How much charge puts MgH¹²⁺'s 3dδ level at −8?

An electron in ℝ³ has H = −½Δ − λ(12/r_A + 1/r_B) in atomic units, with A and B fixed 0.25 apart. 3dδ is the lowest level with axial angular momentum 2. We enclose the coupling λ at which its energy is −8.

Bounds are rounded outwards (lower ones down, upper ones up), and the denominator ⟨P·WP⟩ is rounded down. Gaps come from the printed bounds.

Put ξ = (r_A+r_B)/0.25, η = (r_B−r_A)/0.25 and ψ = (x+iy)²e^(−0.5ξ)P(ξ,η), with AB along z. Times 2r_Ar_B, the equation becomes LP = λWP, with W = 3.25ξ + 2.75η ≥ 0.5 and
LP = −(ξ²−1)(P_ξξ − P_ξ) − 6ξ(P_ξ − 0.5P) − (1−η²)(P_ηη − 0.25P) + 6ηP_η.
L is symmetric for the weight [(ξ²−1)(1−η²)]²e^(−ξ), under which ξ and η are independent, with ⟨ξ⟩ = 37/7, ⟨ξ²⟩ = 229/7, ⟨η²⟩ = 1/7, ⟨η⁴⟩ = 1/21, ⟨η⁶⟩ = 5/231 and ⟨η⁸⟩ = 5/429.

λ is the lowest eigenvalue of this problem, and Temple's bound needs a floor ρ under the second. The values of 1/λ are the eigenvalues of the attraction relative to −½Δ + 8. For one charge Z they are (1/4)Z times 1/3 (once), 1/4, 1/5, …, from hydrogen's levels at m = 2. By Weyl's inequality, the sum's second is at most A's second plus B's first. So 1/λ₂ ≤ (3)(1/4) + (1/4)(1/3), and ρ = 6/5 will do. Adding the two top ones already gives λ ≥ 12/13.

L acts as
L(1) = 0.25 + 3ξ − 0.25η²,
L(η) = 6.25η + 3ξη − 0.25η³,
L(η²) = −2 + 14.25η² + 3ξη² − 0.25η⁴,
so P = 21 + 9η + 2η² has LP = 1.25 + 63ξ + 56.25η + 27ξη + 23.25η² + 6ξη² − 2.25η³ − 0.5η⁴ and WP = 68.25ξ + 57.75η + 29.25ξη + 24.75η² + 6.5ξη² + 5.5η³.
Then ⟨P·LP⟩/⟨P·WP⟩ ≈ 7539.203/8137.159, the mean, is between 0.92651 and 0.92652, so λ ≤ 0.92652. The residual f = LP − 0.93WP is
1.25 − 0.4725ξ + 2.5425η − 0.2025ξη + 0.2325η² − 0.045ξη² − 7.365η³ − 0.5η⁴.
Averaged over η, f² is about 1.901 − 1.211ξ + 0.2353ξ², and its exact coefficients give ⟨f²⟩ ≤ 3.20. The variance is at most ⟨f²/W⟩/⟨P·WP⟩, and W ≥ 0.5 puts that under 3.20/(0.5×8137.159) ≤ 0.000787. Temple's bound, mean − variance/(ρ − mean), is λ ≥ 0.92651 − 0.000787/(6/5 − 0.92652) ≥ 0.9236.

Goerisch's device recovers what W ≥ 0.5 wastes: for any polynomial w, ⟨f²/W⟩ ≤ 2⟨fw⟩ − ⟨Ww²⟩ + ⟨(f−Ww)²⟩/0.5. From 6.40 at w = 0, the best w of degrees (0,1) in ξ and η gives 1.21 (λ ≥ 0.92596), (1,2) gives 0.847 (λ ≥ 0.92612), (1,4) gives 0.273 (λ ≥ 0.92638), (2,6) gives 0.182 (λ ≥ 0.92642) and (4,8) gives 0.147 (λ ≥ 0.92644).

At w = 0, dropping any term but the 21 from 21 + 9η + 2η² leaves [0.477, 0.936] without 9η and [0.903, 0.927] without 2η².

Lehmann's method maximizes Temple's bound over all P of given degrees in ξ and η, still with ρ = 6/5. The small w has the same degrees as P, and the large w, which the gap refers to, one more in ξ and two more in η. Each row raises whichever degree turns out to help more.
degrees | λ ≥ (small w) | λ ≥ (large w) | λ ≤ | gap/λ | time
(0,0) | 0.518 | 0.904 | 0.936 | 3.5% | 1 ms
(0,1) | 0.9120 | 0.9254 | 0.9268 | 0.15% | 2 ms
(0,2) | 0.926052 | 0.926440 | 0.926516 | 0.0082% | 3 ms
(1,2) | 0.926361 | 0.926482 | 0.926510 | 0.0030% | 7 ms
(2,2) | 0.926400 | 0.926493 | 0.926510 | 0.0018% | 10 ms
(2,3) | 0.9264928 | 0.9265024 | 0.9265079 | 0.00059% | 20 ms
(3,3) | 0.9265018 | 0.9265056 | 0.9265078 | 0.00024% | 40 ms
(4,3) | 0.92650475 | 0.92650677 | 0.92650768 | 9.8×10⁻⁵% | 70 ms
(5,3) | 0.92650581 | 0.92650723 | 0.92650767 | 4.7×10⁻⁵% | 0.1 s

By scaling, charges 12 and 1 at the distance 0.25λ have the energy (−8)/λ². By the virial theorem, distance times energy falls as they part, so MgH¹²⁺ at 0.25 has 3dδ below (−8)/0.926508 ≤ −8.634.